A Landau-level droplet of ten spin-polarized fermions at L = 85 with V₁ and V₃ repulsion: bounds from smaller clusters

Ten spin-polarized fermions in the plane are restricted to one Landau level, with orbitals of angular momentum 0, 1, 2, … and total angular momentum L = 85, which leaves 16,928 states. A pair of relative angular momentum m (odd) has the energy V_m = 1 at m = 1, 0.5 at m = 3 and 0 beyond. Bound the least interaction energy E.

Bounds are rounded outwards (lower ones down, upper ones up), the certificate's constant down, and the first term of each S(x) up. Gaps come from the printed numbers.

The energy is Σ V_m n_m, where n_m ≥ 0 is the mean number of pairs with that m, so conditions on the n_m bound it from below. The m of the 45 pairs sum to 10/2 times the part of L that isn't in the centre of mass, so Σ m n_m ≤ 10·85/2 = 425, a mean m ≤ 85/9. That allows n₅ = 45, so it gives only E ≥ 0.

The guiding-centre structure factor at wave number √x is a mean square. Averaged over directions, that says S(x) = 5 exp(x/2) + Σ n_m L_m(x) ≥ 0, with Laguerre's L_m. With the first term rounded up, that optimum has S(0.7) ≈ 7.1 + 45·(−0.573) ≈ −18.7. Imposing it at 19 points up to x = 5 gives 4.41, at n₁ ≈ 4.41, n₅ ≈ 21.94, n₁₁ ≈ 4.80, n₁₃ ≈ 0.0698, n₁₇ ≈ 3.21, n₁₉ ≈ 10.39 and n₂₉ ≈ 0.180 (rounded afterwards). The rounded certificate is V_m ≥ 0.5372 − 0.02714 m + 0.878 L_m(0.4) + 0.2147 L_m(1) + 0.08975 L_m(1.2) + 0.001582 L_m(4) + 0.003572 L_m(5) for m = 1, 3, …, 85, so E ≥ 45·0.5372 − 0.02714·425 − 0.878·6.11 − 0.2147·8.25 − 0.08975·9.12 − 0.001582·36.95 − 0.003572·60.92 ≥ 4.40. The unrounded certificate, which isn't printed, proves the stronger 4.41.

Clusters give another bound. Let e_k(M) be the least energy of k particles with angular momentum M. Any k of the ten have the same energy per pair as the whole, and a mean internal M ≤ 85(k − 1)/9, so the lower convex hull of e_k over all M ≤ 85 bounds that energy. Only M near the mean are listed, but the hull also takes in the others, bounded by diagonalization or by the hull for k − 1.
k = 3, mean M ≤ 170/9: the bound on e₃(15) is already 0, so there is no gain.
k = 4, mean M ≤ 85/3: for M = 24 to 33, e₄ ≥ 0.3893, 0.3893, 0.1125, 0.1125, 0.1092, 0.1092, 0, 0, 0, 0. The hull rests on M = 26 and 30, so E ≥ (45/6)·[(5/12)·0.1125 + (7/12)·0] ≥ 0.35.

From above, the best single configuration, in the orbitals 0, 1, 7, 8, 9, 10, 11, 12, 13, 14, has n₁, n₃, …, n₁₅ ≈ 5.35, 6.79, 6.49, 5.42, 4.05, 2.68, 2.10, 2.39 and, from all its unrounded n_m, E ≤ 8.75. Diagonalization gives 5.14, 5.80, 7.93, 5.47, 3.96, 3.09, 2.49, 2.26 and E ≤ 8.05.
bound | largest matrix | E ≥ | gap/8.05 | time
pairs | 1 | 0.00 | 100% | –
pairs and S(x) | 1 | 4.41 | 45% | 0.4 s
k = 3 | 44 | 0.00 | 100% | 20 ms
k = 4 | 225 | 0.35 | 96% | 60 ms

For L = 82 to 87, the best of these methods, rerun at each L, put E in [4.86, 8.49], [4.70, 8.35], [4.55, 8.17], [4.41, 8.05], [4.27, 7.95], [4.14, 7.67].